Valence bonds for a Heisenberg magnet on a graph of five sites and five bonds

Site i has spin sᵢ and spin vector Sᵢ (ħ = 1). Enclose the lowest level E₀ of total spin 1/2, for
  (a) H = S₁·S₂ + 4S₂·S₃ + 4S₂·S₄ + 4S₃·S₄ + S₄·S₅, with all spins 1/2
  (b) H = S₁·S₂ + S₂·S₃ + 2S₂·S₄ + S₃·S₄ + S₄·S₅, with all spins 1/2
  (c) H = 3S₁·S₂ + S₂·S₃ + 3S₂·S₄ + S₃·S₄ + 3S₄·S₅, with all spins 1/2

Bounds, including those on percentages, are rounded outwards (lower ones down, upper ones up). Percentages come from the rounded numbers as printed.

(a) Let (i j) be the singlet ↑ᵢ↓ⱼ − ↓ᵢ↑ⱼ, and let the unpaired spin point up. A basis is a = (1 2)(3 4), b = (2 3)(4 5), c = (1 2)(4 5), d = (1 4)(2 3), e = (2 5)(3 4). The operator Tᵢⱼ = ½ − 2Sᵢ·Sⱼ is 1 minus the swap, and crossed bonds reduce by (1 3)(2 4) = (1 2)(3 4) + (1 4)(2 3) and (1 3)↑₂ = (1 2)↑₃ + (2 3)↑₁. It turns a, b, c, d, e into
  T₁₂: 2a, −c, 2c, −a, −a
  T₂₃: −d, 2b, −b, 2d, −b
  T₂₄: a + d, b + e, −a − b − d − e, a + d, b + e
  T₃₄: 2a, −e, −a, −a, 2e
  T₄₅: −c, 2b, 2c, −b, −b
Here H = 7/2 + K/2 with K = −T₁₂ − 4T₂₃ − 4T₂₄ − 4T₃₄ − T₄₅, and
  Ka = −14a + c
  Kb = −14b + c
  Kc = 8a + 8b − 4c + 4d + 4e
  Kd = a + b − 12d
  Ke = a + b − 12e

The characteristic polynomial is x⁵ + 56x⁴ + 1204x³ + 12160x² + 55072x + 77952 = (x + 12)(x + 14)(x³ + 30x² + 256x + 464). At x = −14.97 − u, x³ + 30x² + 256x + 464 is −(u³ + 14.91u² + 30.1027u + 0.0834…), which has no zero for u ≥ 0, and at x = −14.96 it has the other sign, about 0.22. The factor x + 14 vanishes at −14 and x + 12 vanishes at −12. So the lowest root lies between −14.97 and −14.96. Hence −3.985 ≤ E₀ ≤ −3.98. The best single pairing, (1 2)(3 4), has −15/4, so resonance supplies between 5.7% and 5.9% of E₀.

(b) Here H = 3/2 + K/2 with K = −T₁₂ − T₂₃ − 2T₂₄ − T₃₄ − T₄₅, and
  Ka = −6a + c − d
  Kb = −6b + c − e
  Kc = 3a + 3b − 4c + 2d + 2e
  Kd = b − 4d
  Ke = a − 4e

The characteristic polynomial is x⁵ + 24x⁴ + 222x³ + 984x² + 2077x + 1656 = (x² + 10x + 23)(x³ + 14x² + 59x + 72). At x = −7.18 − u, x³ + 14x² + 59x + 72 is −(u³ + 7.54u² + 12.6172u + 0.0326…), and at x = −7.17 it is about 0.093. The factor x² + 10x + 23 first vanishes at −5 − √2 ≈ −6.41. So the lowest root lies between −7.18 and −7.17. Hence −2.09 ≤ E₀ ≤ −2.085. The best single pairing, (1 3)(2 4), has −3/2, so resonance supplies between 28% and 29% of E₀.

(c) Here H = 11/4 + K/2 with K = −3T₁₂ − T₂₃ − 3T₂₄ − T₃₄ − 3T₄₅, and
  Ka = −11a + 3c − 2d
  Kb = −11b + 3c − 2e
  Kc = 4a + 4b − 12c + 3d + 3e
  Kd = a + 3b − 5d
  Ke = 3a + b − 5e

The characteristic polynomial is x⁵ + 44x⁴ + 730x³ + 5688x² + 20805x + 28764 = (x² + 16x + 51)(x³ + 28x² + 231x + 564). At x = −15.34 − u, x³ + 28x² + 231x + 564 is −(u³ + 18.02u² + 77.9068u + 0.444…), and at x = −15.33 it is about 0.33. The factor x² + 16x + 51 first vanishes at −8 − √13 ≈ −11.61. So the lowest root lies between −15.34 and −15.33. Hence −4.92 ≤ E₀ ≤ −4.915. The best single pairing, (1 2)(4 5), has −9/2, so resonance supplies between 8.4% and 8.6% of E₀.